3-state Potts model on the zincblende lattice, with J₁ and J₂

The infinite zincblende lattice has sites (0,0,0) of type A and (1,1,1) of type B, repeated with periods (2,2,0), (2,0,2) and (0,2,2), with metric R² = x² + y² + z². Each site has one of 3 colours s, and H = Σ J δ(sᵢ, sⱼ), counting each pair once, with couplings labelled by symmetry class.

class | R² | example | pairs per site
1 | 3 | (0,0,0) to (1,1,1), A–B | 2
2 | 8 | (0,0,0) to (2,2,0), A–A | 3

Bound the ground-state energy per site, E₀, for (J₁, J₂) = (−1, 1), (20, 21) and (−5, 2).

With spatial averages P = ⟨δ(sᵢ, sⱼ)⟩, the energy per site is E = 2J₁P₁ + 3J₂P₂. An inequality that holds in every state of a small cluster can be averaged over all the cluster's symmetry images. That makes it a linear constraint on these moments in any configuration, periodic or not. Below, a, b, c, … are the values on a cluster's sites, in order, and brackets give the classes of their pairs. Each step adds a constraint that the last optimum violates, and minimizes E again. The steps were picked from a wider search, with the final certificate known.

For (−1, 1), E = −2P₁ + 3P₂. Term by term, E ≥ −2 at the moments (P₁, P₂) = (1, 0).
On the triangle a (0,0,0), b (2,2,0), c (1,1,1) [ac, bc in class 1; ab in 2], weights 1, 1, −1 give ⟨Σ N²⟩ = 3 − 4P₁ + 2P₂ ≥ 1, or L₁ = 1 − 2P₁ + P₂ ≥ 0. Here N is the total weight of the sites of one colour, and 3 integers with a given sum have the least Σ N² when as equal as possible. It was −1 at the last optimum; now linear programming gives E ≥ −1 at (1/2, 0).
On the regular tetrahedron a (0,0,0), b (−2,2,0), c (−2,0,2), d (0,2,2) [all pairs in class 2], unit weights give ⟨Σ N²⟩ = 4 + 12P₂ ≥ 4+1+1, or L₂ = −1 + 6P₂ ≥ 0. It was −1; now E ≥ −2/3 at (7/12, 1/6).
On the tetrahedron a (0,0,0), b (2,2,0), c (1,1,1), d (2,0,2) [ac, bc, cd in 1; ab, ad, bd in 2], weights 1, 1, −1, 1 give ⟨Σ N²⟩ = 4 − 6P₁ + 6P₂ ≥ 1+1, or L₃ = 1 − 3P₁ + 3P₂ ≥ 0. It was −1/4; now E ≥ −1/2 at (1/2, 1/6).
The certificate is E + 1/2 = (1/6)L₂ + (2/3)L₃, in which no term is negative. From above, a search of periodic cells suggests colour 1 where x − z ≡ 0 mod 3; colour 2 for 2; otherwise colour 3 (6-site cell). Per cell 6 of 12 and 3 of 18 pairs are alike, which matches the optimum, so E₀ = −1/2.
Relative to the ordering energy (a uniformly random configuration’s energy minus this one’s), 1/3 + 1/2 = 5/6, the gap went 180%, 60%, 20%, 0, and dropping one constraint reopens it to 20% (L₂) or 20% (L₃). For general couplings the multipliers are (2J₁ + 3J₂)/6 on L₂ and −2J₁/3 on L₃. Varying J₂ alone, the proof holds for J₂ ≥ 2/3.

For (20, 21), E = 40P₁ + 63P₂. With L₁ to L₃, E ≥ 21/2 at (0, 1/6).
On the sites of L₃, unit weights give ⟨Σ N²⟩ = 4 + 6P₁ + 6P₂ ≥ 4+1+1, or L₄ = −1 + 3P₁ + 3P₂ ≥ 0. It was −1/2; now E ≥ 103/6 at (1/6, 1/6).
On the centred tetrahedron a (0,0,0), b (2,2,0), c (1,1,1), d (2,0,2), e (0,2,2) [ac, bc, cd, ce in 1; ab, ad, ae, bd, be, de in 2], unit weights give ⟨Σ N²⟩ = 5 + 8P₁ + 12P₂ ≥ 4+4+1, or L₅ = −1 + 2P₁ + 3P₂ ≥ 0. It was −1/6; now E ≥ 41/2 at (1/4, 1/6).
The certificate is E − 41/2 = (1/2)L₂ + 20L₅. Take colour 1 where 2x + z ≡ 0, 5 mod 6; colour 2 for 3, 4; otherwise colour 3 (6-site cell). Per cell 3 of 12 and 3 of 18 pairs are alike, which matches the optimum, so E₀ = 41/2.
Relative to the ordering energy, 103/3 − 41/2 = 83/6, the gap went 72%, 24%, 0, and dropping one constraint reopens it to 2.2% (L₂) or 24% (L₅). The simpler choice of colour 1 where y ≡ 0 mod 4; colour 2 for 2; otherwise colour 3 (4-site cell) has moments (0, 1/3), so the certificate's nonzero term is L₂ = 1, and it lies (1/2)·1 = 1/2 above the lower bound.

For (−5, 2), E = −10P₁ + 6P₂. With L₁ to L₅, E ≥ −14/3 at (2/3, 1/3).
On the sites of L₅, weights 1, 1, −2, 1, 1 give ⟨Σ N²⟩ = 8 − 16P₁ + 12P₂ ≥ 1+1, or L₆ = 3 − 8P₁ + 6P₂ ≥ 0. It was −1/3; now E ≥ −9/2 at (3/4, 1/2).
The certificate is E + 9/2 = 3L₁ + (1/2)L₆. Take colour 1 where x + y − z ≡ 0, 1 mod 8; otherwise colour 2 (4-site cell). Per cell 6 of 8 and 6 of 12 pairs are alike, which matches the optimum, so E₀ = −9/2.
Relative to the ordering energy, −4/3 + 9/2 = 19/6, the gap went 5.3%, 0, and dropping one constraint reopens it to 16% (L₁) or 5.3% (L₆). As P₂ = 1/2 − 2L₁ + (1/2)L₆, any configuration within ε of E₀ has 1/2 − (2/3)ε ≤ P₂ ≤ 1/2 + ε.

The searches whose results were kept took 0.4 s.